Two equal rooms joined by two doors

The hard box 0 < x < 20, 0 < y < 8 has a thin hard wall at x = 10, open for 0 < y < 1 and 5 < y < 7. Bound the lowest levels of the continuum −∇².

Bounds, including those on the lowest level's shift, are rounded outwards (lower ones down, upper ones up). Gaps and the shift come from the printed numbers.

Without the wall, the first levels are 29π²/1600 = 0.1789 and 41π²/1600 = 0.2529086. With the doors shut, the first is 41π²/1600 = 0.2529086. At energy E, the mode sin qy with q = mπ/8 has κ = √(q² − E), and with unit value at the wall and zero at both ends, its slope drops there by D = 2κ coth 10κ.

Weinstein's method lowers the levels by relaxing ψ = 0 on the wall to the single condition ∫gψ dy = 0. Take g = 1 on (1, 1.25), 3 on (1.25, 4.75), 12 on (4.75, 5), 6 on (7, 7.25) and 1 on (7.25, 8), so that G = ∫g sin qy dy = [cos(q) + 2 cos(5q/4) + 9 cos(19q/4) − 12 cos(5q) + 6 cos(7q) − 5 cos(29q/4) − cos(8q)]/q. At E = 0.247:

m | κ | D | G | G²/D ≤
1 | 0.3046103i | −6.361 | 12.500 | −24.56
2 | 0.60815 | 1.2163 | 2.42628 | 4.84
3 | 1.068 | 2.136 | −1.422 | 0.95
4 | 1.490 | 2.980 | −0.149 | 0.01
5 | 1.8996 | 3.799 | 2.031 | 1.09
6 | 2.303 | 4.606 | −5.800 | 7.31
7 | 2.7036 | 5.407 | 1.707 | 0.54
8 | 3.102 | 6.204 | −0.077 | 0.01
9 | 3.499 | 6.998 | −2.322 | 0.78
10 | 3.8954 | 7.791 | −0.080 | 0.01

The later terms add at most 5.51, for a total of at most −3.51. A negative total means that the constraint removes the one level below E, so λ₁ ≥ 0.247. From above, let ψ solve −∇²ψ = Eψ in each room. Across the doors it is piecewise linear, with 0 at the ends and 1 at 0.5, 6 at 5.5, 6 at 6 and 5 at 6.5. Its transform is F = [4 sin(q/2) − 2 sin(q) − 12 sin(5q) + 12 sin(11q/2) + 2 sin(6q) + 8 sin(13q/2) − 10 sin(7q)]/q². At E = 0.25:

m | κ | D | F | F²D ≤
1 | 0.309495i | −13.26 | 6.083 | −490.6
2 | 0.6057 | 1.211 | −7.789 | 73.5
3 | 1.0667 | 2.133 | 5.281 | 59.5
4 | 1.489 | 2.978 | 0.671 | 1.4
5 | 1.89877 | 3.7975 | −3.8366 | 55.9
6 | 2.3025 | 4.605 | 4.952 | 113.0
7 | 2.703 | 5.406 | −1.741 | 16.4
9 | 3.4987 | 6.997 | 1.684 | 19.9
10 | 3.895 | 7.790 | −0.311 | 0.8
11 | 4.2907 | 8.581 | 0.055 | 0.1

The modes that the table skips have F = 0. The later terms add at most 44.5, for a total of at most −105.6. This has the sign of ∫|∇ψ|² − Eψ², so λ₁ ≤ 0.25. With several functions of each kind the sums become matrices, whose negative eigenvalues count the levels. The first row below starts afresh, with a constant g on each piece of wall and a single hat function in each door, and later rows subdivide these, most finely near the wall's tips. Levels that the first row already fixes to within 0.05% are left out.

functions g, ψ | λ₁ | λ₃ | λ₅ | λ₁'s gap/shift | time
2, 2 | 0.2450 to 0.2500 | 0.504 to 0.536 | 0.675 to 0.709 | 117% | 0.1 s
9, 7 | 0.24834 to 0.24892 | 0.5277 to 0.5306 | 0.7051 to 0.7068 | 14% | 0.2 s
18, 14 | 0.24855 to 0.24871 | 0.5288 to 0.5296 | 0.7059 to 0.7064 | 3.7% | 0.3 s
35, 31 | 0.248624 to 0.248638 | 0.5291 to 0.5293 | 0.7061 to 0.7062 | 0.33% | 0.4 s

The shift of λ₁ from the shut room is 0.004270 to 0.004285, and the table divides by the first. This shift is also the splitting from the lowest odd state, since that ignores the doors.